Weighted clusters for the spin-1/2 ring-exchange model on a four-coordinated hexagonal net, J = (1, 1), K = 0.3

Spins 1/2 sit on an infinite four-coordinated hexagonal net. Its 3D cell has six sites (A1 to A6), and A4(0,0,1) is A4 shifted by (0,0,1) cells. Each cell's twelve bonds form two symmetry classes:
class 1, J₁ = 1: A1–A5, A1–A6, A2–A3, A2–A4, A3–A4(0,0,1), A5–A6(0,0,−1) (making chains)
class 2, J₂ = 1: A1–A2, A1–A4(0,−1,1), A2–A6(−1,0,−1), A3–A5, A3–A6(0,1,0), A4–A5(−1,0,0) (making chains)
H = Σ J Sᵢ·Sⱼ + K Σ R counts each bond once, with K = 0.3 and ħ = 1. Each cell has a term R on the rings A1–A2–A3–A5, A1–A4(0,−1,1)–A3(0,−1,0)–A6 and A2–A4–A5(−1,0,0)–A6(−1,0,−1). It is the cyclic permutation of the four spins plus its inverse. Bound the ground-state energy per site, e.

Bounds are rounded outwards (lower ones down, upper ones up), and a tiny safety margin can shift even round values. Gaps and percentages come from the printed numbers.

Let c₁, c₂ be the means of ⟨S·S⟩ over each class and r that of ⟨R⟩ over the rings. Then e = c₁ + c₂ + 0.15 r. One bond has S·S = −3/4, 1/4 at total spin 0, 1, with levels −0.75, 0.25. R lies between −2 and 2. Term by term, e ≥ −2 × 0.75 − (1/2) × 0.6 = −1.8000.

Any state bounds e from above. These repeat a unit along the given cell vectors, perhaps with commuting or disjoint gates on top, so that interval arithmetic can evaluate them on the infinite lattice.
optimized unit | repeated by | e ≤
twelve unentangled spins | (1,0,0) (0,1,0) (0,0,2) | −0.5 + 10⁻⁶
one 16-site and one 8-site cluster | (1,2,0) (1,1,−2) (1,0,0) | −0.5921
one 12-site cluster joined by three 4-site gates | (1,0,0) (0,1,0) (0,0,2) | −0.6485

For Anderson's cluster bound, spread one cell's total couplings, 6 for c₁, 6 for c₂ and 0.9 for r, over the matching terms in a cluster, to make an operator W. Averaged over its symmetry copies, ⟨W⟩ = 6e in the ground state, so e ≥ λ/6 for its lowest eigenvalue λ. The weights can be tuned, and other terms added with weights that cancel over equivalent places, since neither changes that average. These are six of 42 clusters tried with tuned weights, each the best trade-off of bound and simplicity in its size range, except IV, picked as a weaker contrast:
I, a square: A1, A2, A3, A5
II, A1 with its four neighbours and two further sites: A1, A5, A6, A2, A4(0,−1,1), A3, A3(0,−1,0)
III, a class-2 bond with its six neighbours and two further sites: A1, A2, A3, A5, A4, A6, A4(0,−1,1), A6(−1,0,−1), A3(0,−1,0), A5(−1,0,0)
IV, an octagon with two of its 14 neighbours: A1, A2, A3, A4(0,0,1), A2(0,0,1), A1(0,0,1), A5(0,0,1), A6, A5, A3(0,0,1)
V, A1 with its four neighbours and eight further sites: A1, A5, A6, A2, A4(0,−1,1), A3, A3(0,−1,0), A4, A2(0,−1,1), A6(−1,0,−1), A5(−1,−1,1), A5(−1,0,0), A6(−1,−1,0)
VI, a square with its eight neighbours and four further sites: A1, A2, A3, A5, A4, A6, A4(0,0,1), A6(0,0,−1), A4(1,0,0), A6(0,1,0), A4(0,−1,1), A6(−1,0,−1), A1(0,1,0), A2(1,0,0), A3(0,−1,0), A5(−1,0,0)

The table has certified lower bounds on e, with the number of free weights in brackets. The gap is from a row's best bound to the best trial state's energy, relative to 0.6860, that state's depth below the infinite-temperature energy 0.0375.
cluster | sites | bonds by class | equal weights | tuned weights | added pair terms | added four-site terms | gap | seconds
I | 4 | 2+2 | −0.8001 | none free | none free | none free | 22% | <0.1
II | 7 | 4+4 | −0.7579 | −0.7371 (2) | −0.7115 (3) | none free | 9.2% | <0.1
III | 10 | 6+6 | −0.7466 | −0.7149 (6) | −0.7060 (11) | −0.7001 (59) | 7.5% | 1
IV | 10 | 8+4 | −0.8345 | −0.7970 (1) | −0.7914 (3) | none free | 21% | 0.3
V | 13 | 8+8 | −0.7408 | −0.7076 (7) | −0.7014 (22) | not run | 7.7% | 3
VI | 16 | 10+10 | −0.7318 | −0.6998 (5) | −0.6900 (10) | not run | 6.0% | 26
On VI, tuned weights close 38% of the gap from −0.7318 and added pair terms 12%. The 7 sites of II beat the 10 of IV by 0.0799.

Number the sites of VI from 1 to 16. Each row's terms share its weight evenly.
for | terms | equal weight | mean in a ground state of that W | tuned weight
c₁ | 1–4, 2–3 | 1.2 | −0.303 | 2.7
c₁ | 1–6, 2–5, 3–7, 4–8 | 2.4 | −0.193 | 2.3
c₁ | 9–14, 10–13, 11–15, 12–16 | 2.4 | −0.351 | 1
c₂ | 1–2, 3–4 | 1.2 | −0.303 | 2.7
c₂ | 1–11, 2–12, 3–10, 4–9 | 2.4 | −0.193 | 2.3
c₂ | 5–16, 6–15, 7–13, 8–14 | 2.4 | −0.351 | 1
r | 1–2–3–4 | 0.18 | 0.024 | 0.4
r | 1–11–15–6, 2–5–16–12, 13–7–3–10, 14–9–4–8 | 0.72 | −1.471 | 0.5
Equal weights let r be −1.471 on 1–11–15–6 but 0.024 on the equivalent 1–2–3–4. Tuning gives these two terms the weights 0.13 and 0.40, and both means become −0.409 in a mixture of the tuned W's lowest states. For total Sᶻ = 0, 1, 2, 3, 4, W's lowest levels are −4.1985, −4.1869, −4.1719, −4.1498, −3.8645, and no other sector goes below the least of them. With these rounded weights, interval Cholesky factorization proves W ≥ −4.1986, so e ≥ −0.6998.

That optimum still tells apart operators that the lattice makes equivalent. Added terms equalize the set below, the best of up to four tried, using two of the five further free weights.
added terms | mean beforehand | weight
S·S on 1–3, 2–4 | 0.221 | −0.92
S·S on 1–15, 2–16, 3–13, 4–14 | 0.214 | −1.24
S·S on 5–12, 6–11, 7–10, 8–9 | 0.250 | 2.16
The eight earlier weights are now 2.47, 2.51, 1.02, 2.47, 2.51, 1.02, 0.37, 0.53. With this rounding, W ≥ −4.1408, so e ≥ −0.6902, a gain of 0.0096. The table's −0.6900 comes from a separate certificate, with all ten free weights tuned to seven decimals.

The best lower bound is the table's entry for VI with added pair terms, whose certificate isn't printed. So −0.6900 ≤ e ≤ −0.6485, which is 0.1485 to 0.1900 below the unentangled state's −0.5. Diagonalizing 18 sites with periods (1,0,0) (0,1,0) (0,0,3) gives an uncertified −0.7677, which the lower bound rules out for the infinite lattice.
uncertified mean | optimum of cluster VI | best trial state | difference × coefficient in e
c₁ | −0.3207 | −0.3052 | 0.0155
c₂ | −0.3206 | −0.3075 | 0.0131
r | −0.3247 | −0.2392 | 0.0128
The last column adds up to 0.0414, which differs from cluster VI's gap of 0.0415 owing to rounding.

Retuning cluster V, without added terms, at other values of K gives these bounds, beside its uncertified means:
K | e ≥ | c₁ | c₂ | r
−0.3 | −0.8128 | −0.36 | −0.34 | 0.77
−0.1 | −0.7479 | −0.37 | −0.35 | 0.53
0.1 | −0.7092 | −0.37 | −0.35 | 0.24
0.5 | −0.8242 | −0.25 | −0.25 | −1.27
0.7 | −0.9544 | −0.24 | −0.25 | −1.33
1.1 | −1.2251 | −0.23 | −0.24 | −1.37
Used as a trial state at another K, the original ground state has energy e + (0.5 r)(K − 0.3), which can't be below that row's bound. Since e ≤ −0.6485, K = 1.1 gives r ≥ (−1.2251 + 0.6485)/0.4 ≥ −1.442 and K = −0.1 gives r ≤ (−0.7479 + 0.6485)/(−0.2) ≤ 0.497.